Temple's inequality for the spin-1/2 XXZ model on a graph of five sites and five bonds

The bonds ⟨ij⟩ are 1–2, 2–3, 2–4, 3–4, 4–5. H = Σ J [Δ SᵢᶻSⱼᶻ − SᵢˣSⱼˣ − SᵢʸSⱼʸ], in the sector whose total Sᶻ is N below its maximum. Enclose the lowest eigenvalue E₀ for
  (a) N = 2; J = 4; Δ = 3
  (b) N = 2; J = 4; Δ = 4
  (c) N = 2; J = 8 on 2–4 and 4 elsewhere; Δ = 4

Bounds on energies and overlaps are rounded outwards (lower ones down, upper ones up). Percentages come from the rounded numbers as printed.

(a) No off-diagonal element is positive, so by Perron–Frobenius some ground state is nonnegative and has every symmetry. Up to the site permutation (1 5)(2 4), the amplitudes (with their weights) are ψ₁ on ↓↓↑↑↑ (2), ψ₂ on ↓↑↓↑↑ (2), ψ₃ on ↓↑↑↓↑ (2), ψ₄ on ↓↑↑↑↓ (1), ψ₅ on ↑↓↓↑↑ (2), ψ₆ on ↑↓↑↓↑ (1). The weight w counts the configurations that share an amplitude. H is symmetric for the squared norm Σ wψ², and ⟨H⟩ = Σ wψ(Hψ)/Σ wψ². On the amplitudes, H acts as
  (Hψ)₁ = 3ψ₁ − 2ψ₂ − 2ψ₃
  (Hψ)₂ = −2ψ₁ − 3ψ₂ − 2ψ₃ − 2ψ₅
  (Hψ)₃ = −2ψ₁ − 2ψ₂ − 9ψ₃ − 2ψ₄ − 2ψ₆
  (Hψ)₄ = −4ψ₃ + 3ψ₄
  (Hψ)₅ = −2ψ₂ − 5ψ₅ − 2ψ₆
  (Hψ)₆ = −4ψ₃ − 4ψ₅ − 9ψ₆

Delete row and column 6. What is left maps (1, 2, 5, 2, 1) to (−11, −20, −55, −14, −9), so none of its levels is below the smallest entry-by-entry ratio of the second vector to the first (Barta). By interlacing, the second level of these equations is at least β = −11. Then ⟨(H − E₀)(H − β)⟩ ≥ 0 gives E₀ ≥ ⟨H⟩ − σ²/(β − ⟨H⟩), for a state of variance σ² with ⟨H⟩ < β (Temple), while E₀ ≤ ⟨H⟩.

ψ = (0, 1, 3, 1, 1, 4) has Hψ = (−8, −11, −39, −9, −15, −52), and
  ⟨ψ|ψ⟩ = 2 + 18 + 1 + 2 + 16 = 39
  ⟨ψ|Hψ⟩ = −22 − 234 − 9 − 30 − 208 = −503
  ⟨Hψ|Hψ⟩ = 128 + 242 + 3042 + 81 + 450 + 2704 = 6647
So ⟨H⟩ = −503/39 ≤ −12.8974 and σ² = 6647/39 − (503/39)² ≈ 4.0920. In terms of the three sums, Temple's bound is (β⟨ψ|Hψ⟩ − ⟨Hψ|Hψ⟩)/(β⟨ψ|ψ⟩ − ⟨ψ|Hψ⟩), so E₀ ≥ [−11·(−503) − 6647]/[−11·39 + 503] = −557/37 ≥ −15.0541.

ψ = (2, 4, 12, 3, 5, 16) has Hψ = (−26, −50, −158, −39, −65, −212), and
  ⟨ψ|ψ⟩ = 8 + 32 + 288 + 9 + 50 + 256 = 643
  ⟨ψ|Hψ⟩ = −104 − 400 − 3792 − 117 − 650 − 3392 = −8455
  ⟨Hψ|Hψ⟩ = 1352 + 5000 + 49928 + 1521 + 8450 + 44944 = 111195
So ⟨H⟩ = −8455/643 ≤ −13.1493 and σ² = 111195/643 − (8455/643)² ≈ 0.0275. Then E₀ ≥ [−11·(−8455) − 111195]/[−11·643 + 8455] = −9095/691 ≥ −13.1621. This state's squared overlap with the ground state is at least (β − ⟨H⟩)/(β − E₀) (Eckart), and so by the lower bound at least 0.994.

Hence −13.1621 ≤ E₀ ≤ −13.1493, a gap of 0.31% of the trial energy's depth below the best unsymmetrized configuration (at −9). Numerically (uncertified) E₀ ≈ −13.1526, so the lower bound has 74% of the slack.

(b) Now
  (Hψ)₁ = 4ψ₁ − 2ψ₂ − 2ψ₃
  (Hψ)₂ = −2ψ₁ − 4ψ₂ − 2ψ₃ − 2ψ₅
  (Hψ)₃ = −2ψ₁ − 2ψ₂ − 12ψ₃ − 2ψ₄ − 2ψ₆
  (Hψ)₄ = −4ψ₃ + 4ψ₄
  (Hψ)₅ = −2ψ₂ − 6ψ₅ − 2ψ₆
  (Hψ)₆ = −4ψ₃ − 4ψ₅ − 12ψ₆

Delete row and column 3. What is left maps (1, 1, 1, 2, 5) to (2, −10, 4, −24, −68), so β = −68/5.

ψ = (0, 1, 3, 1, 1, 4) has Hψ = (−8, −12, −48, −8, −16, −64), and
  ⟨ψ|ψ⟩ = 2 + 18 + 1 + 2 + 16 = 39
  ⟨ψ|Hψ⟩ = −24 − 288 − 8 − 32 − 256 = −608
  ⟨Hψ|Hψ⟩ = 128 + 288 + 4608 + 64 + 512 + 4096 = 9696
So ⟨H⟩ = −608/39 ≤ −15.5897 and σ² = 9696/39 − (608/39)² ≈ 5.5753. Then E₀ ≥ [−(68/5)·(−608) − 9696]/[−(68/5)·39 + 608] = −1784/97 ≥ −18.3918.

ψ = (1, 2, 9, 2, 3, 12) has Hψ = (−18, −34, −142, −28, −46, −192), and
  ⟨ψ|ψ⟩ = 2 + 8 + 162 + 4 + 18 + 144 = 338
  ⟨ψ|Hψ⟩ = −36 − 136 − 2556 − 56 − 276 − 2304 = −5364
  ⟨Hψ|Hψ⟩ = 648 + 2312 + 40328 + 784 + 4232 + 36864 = 85168
So ⟨H⟩ = −5364/338 = −2682/169 ≤ −15.8698 and σ² = 85168/338 − (5364/338)² ≈ 0.1251. Then E₀ ≥ [−(68/5)·(−5364) − 85168]/[−(68/5)·338 + 5364] ≥ −15.9250. This state's squared overlap with the ground state is at least 0.976.

Hence −15.9250 ≤ E₀ ≤ −15.8698, a gap of 1.4% of the trial energy's depth below the best unsymmetrized configuration (at −12). Numerically E₀ ≈ −15.8781, so the lower bound has 85% of the slack.

(c) Now
  (Hψ)₁ = −2ψ₂ − 4ψ₃
  (Hψ)₂ = −2ψ₁ − 2ψ₃ − 2ψ₅
  (Hψ)₃ = −4ψ₁ − 2ψ₂ − 16ψ₃ − 2ψ₄ − 2ψ₆
  (Hψ)₄ = −4ψ₃ + 8ψ₄
  (Hψ)₅ = −2ψ₂ − 12ψ₅ − 2ψ₆
  (Hψ)₆ = −4ψ₃ − 4ψ₅ − 8ψ₆

Delete row and column 3. What is left maps (1, 1, 1, 3, 2) to (−2, −8, 8, −42, −28), so β = −14.

ψ = (1, 1, 4, 1, 1, 2) has Hψ = (−18, −12, −76, −8, −18, −36), and
  ⟨ψ|ψ⟩ = 2 + 2 + 32 + 1 + 2 + 4 = 43
  ⟨ψ|Hψ⟩ = −36 − 24 − 608 − 8 − 36 − 72 = −784
  ⟨Hψ|Hψ⟩ = 648 + 288 + 11552 + 64 + 648 + 1296 = 14496
So ⟨H⟩ = −784/43 ≤ −18.2325 and σ² = 14496/43 − (784/43)² ≈ 4.6901. Then E₀ ≥ [−14·(−784) − 14496]/[−14·43 + 784] = −1760/91 ≥ −19.3407.

ψ = (3, 2, 13, 2, 2, 6) has Hψ = (−56, −36, −240, −36, −40, −108), and
  ⟨ψ|ψ⟩ = 18 + 8 + 338 + 4 + 8 + 36 = 412
  ⟨ψ|Hψ⟩ = −336 − 144 − 6240 − 72 − 160 − 648 = −7600
  ⟨Hψ|Hψ⟩ = 6272 + 2592 + 115200 + 1296 + 3200 + 11664 = 140224
So ⟨H⟩ = −7600/412 = −1900/103 ≤ −18.4466 and σ² = 140224/412 − (7600/412)² ≈ 0.0724. Then E₀ ≥ [−14·(−7600) − 140224]/[−14·412 + 7600] = −4228/229 ≥ −18.4629. This state's squared overlap with the ground state is at least 0.996.

Hence −18.4629 ≤ E₀ ≤ −18.4466, a gap of 0.67% of the trial energy's depth below the best unsymmetrized configuration (at −16). Numerically E₀ ≈ −18.4541, so the lower bound has 54% of the slack.